Free energy of equilibrium polymers with rings on the square lattice

Each edge of the infinite square lattice is empty (0) or carries a bond (1). A vertex has Boltzmann weight 1 with no bond; 3 with one bond or two bonds in line; 2 with two bonds at a right angle; and is otherwise forbidden. Bound κ = lim Z^(1/N), where Z sums these weights on a rectangle of N vertices, with the outgoing edges free. The free energy per vertex is −kT ln κ.

Bounds are rounded outwards (lower ones down, upper ones up), and the gaps between them come from the printed numbers.

Let λₙ and μₙ be the growth factors of Z per row on an open strip and on a cylinder, with rows of n vertices. Building Z column by column instead uses a matrix S that is symmetric, because the weights are mirror symmetric. Rayleigh's principle for S, with half of a strip as trial vector, gives κ^(n−m) ≥ λₙ/λₘ for even m < n, and tr Sⁿ gives κⁿ ≤ μₙ for even n (Calkin–Wilf).

Each growth factor is the top eigenvalue of a transfer matrix T, in which a row stands for the n edges that lead to the next. Rows equivalent under spatial symmetry form one class. Entry (i, j) sums the weights of all rows of class j that can follow one of class i. Rows that are forbidden, or that nothing can follow, are left out.

With no vertices a row is one free edge, so λ₀ = 2.
Strip of 1, on 0, 1: T = [10 7; 7 3], so λ₁ = (13 + 7√5)/2 ≈ 14.326.
Strip of 2, on 00, 01, 11: T = [52 64 29; 32 41 15; 29 30 9] has the characteristic factor x³ − 102x² − 370x + 1445, so λ₂ ≈ 105.38.
Cylinder of 2, joined both ways round, on 00, 01, 11: T = [28 30 17; 15 20 9; 17 18 9] has the characteristic factor x³ − 57x² + 91x + 146, so μ₂ ≈ 55.307.
Strip of 3, on 000, 001, 010, 011, 101, 111: T = [268 340 144 272 97 115; 170 163 136 187 33 57; 144 272 48 120 115 75; 136 187 60 111 57 45; 97 66 115 114 9 27; 115 114 75 90 27 27] maps (8, 5, 5, 4, 3, 3) to (6288, 3873, 3802, 3073, 2245, 2387), so 2245/3 ≤ λ₃ ≤ 2387/3. Numerically, λ₃ ≈ 775.43.
Cylinder of 3, on 000, 001, 011, 111: T = [136 234 183 63; 78 152 117 39; 61 117 87 27; 63 117 81 27] maps (34, 21, 16, 16) to (13474, 8340, 6355, 6327), so 6327/16 ≤ μ₃ ≤ 6355/16. Numerically, μ₃ ≈ 396.75.
Strip of 4, on 0000, 0001, 0010, 0011, 0101, 0110, 0111, 1001, 1011, 1111: T = [1384 1744 1536 1436 864 640 1072 562 838 461; 872 898 1150 797 563 536 725 222 372 231; 768 1150 904 866 668 288 588 419 626 285; 718 797 866 659 429 360 501 225 330 171; 432 563 668 429 497 228 393 147 276 135; 640 1072 576 720 456 144 360 461 570 225; 536 725 588 501 393 180 333 231 306 135; 562 444 838 450 294 461 462 90 162 117; 419 372 626 330 276 285 306 81 144 81; 461 462 570 342 270 225 270 117 162 81] maps (34, 21, 21, 17, 12, 17, 13, 13, 10, 10) to (195828, 120414, 119081, 96254, 68802, 95151, 73832, 75011, 56252, 57686), so 95151/17 ≤ λ₄ ≤ 75011/13. Numerically, λ₄ ≈ 5706.1.
Cylinder of 4, on 0000, 0001, 0011, 0101, 0111, 1111: T = [712 1608 1384 354 972 257; 402 1007 810 288 614 153; 346 810 689 186 468 117; 177 576 372 266 360 81; 243 614 468 180 342 81; 257 612 468 162 324 81] maps (52, 32, 26, 17, 19, 19) to (153833, 93657, 76103, 50209, 55549, 55565), so 55549/19 ≤ μ₄ ≤ 153833/52. Numerically, μ₄ ≈ 2934.9.

Each eigenvalue lies between a Rayleigh quotient and the largest ratio (Tv)ᵢ/vᵢ of a positive vector (Collatz–Wielandt), and what follows uses those enclosures unrounded, or the exact values. The table skips some odd n, takes the best m, and gives the least gap so far in ln κ over the estimated entropy, Δ ≈ 1.06 per vertex.
n | m | κ ≥ | κ ≤ | gap/Δ | time
1 | 0 | 7.1631 | – | – | <0.01 s
2 | 0 | 7.2588 | 7.4369 | 2.3% | <0.01 s
3 | 2 | 7.3583 | – | 1.0% | <0.01 s
4 | 2 | 7.3584 | 7.3604 | 0.026% | <0.01 s
5 | 4 | 7.3586 | – | 0.023% | <0.01 s
6 | 4 | 7.358623 | 7.358685 | 0.00079% | <0.01 s
8 | 6 | 7.3586242 | 7.3586268 | 3.3×10⁻⁵% | <0.01 s
10 | 8 | 7.35862422 | 7.35862435 | 1.7×10⁻⁶% | <0.01 s
12 | 10 | 7.3586242299 | 7.3586242357 | 7.4×10⁻⁸% | 0.03 s

Parity matters here: μ₃^(1/3) = 7.348 is below κ. The trial vector may also weight the states 0, 1 along each side of the strip: (4, 3) lifts √(λ₂/λ₀) from 7.2588 to 7.3421, and (5, 3) lifts √(λ₄/λ₂) from 7.358492 to 7.358612.

Altogether 1.99587298998 ≤ ln κ ≤ 1.99587299078. With all weights raised to the powers 1 ∓ 0.0001, μ₁₂ gives κ ≤ 7.3579329028 and κ ≤ 7.3593156401. As ln κ is convex in that power, chords to κ ≥ 7.3586242299 bound its slope, the mean log weight per vertex: 0.939522 ≤ ⟨ln w⟩ ≤ 0.939548. So the entropy has 1.056324 ≤ ln κ − ⟨ln w⟩ ≤ 1.056351.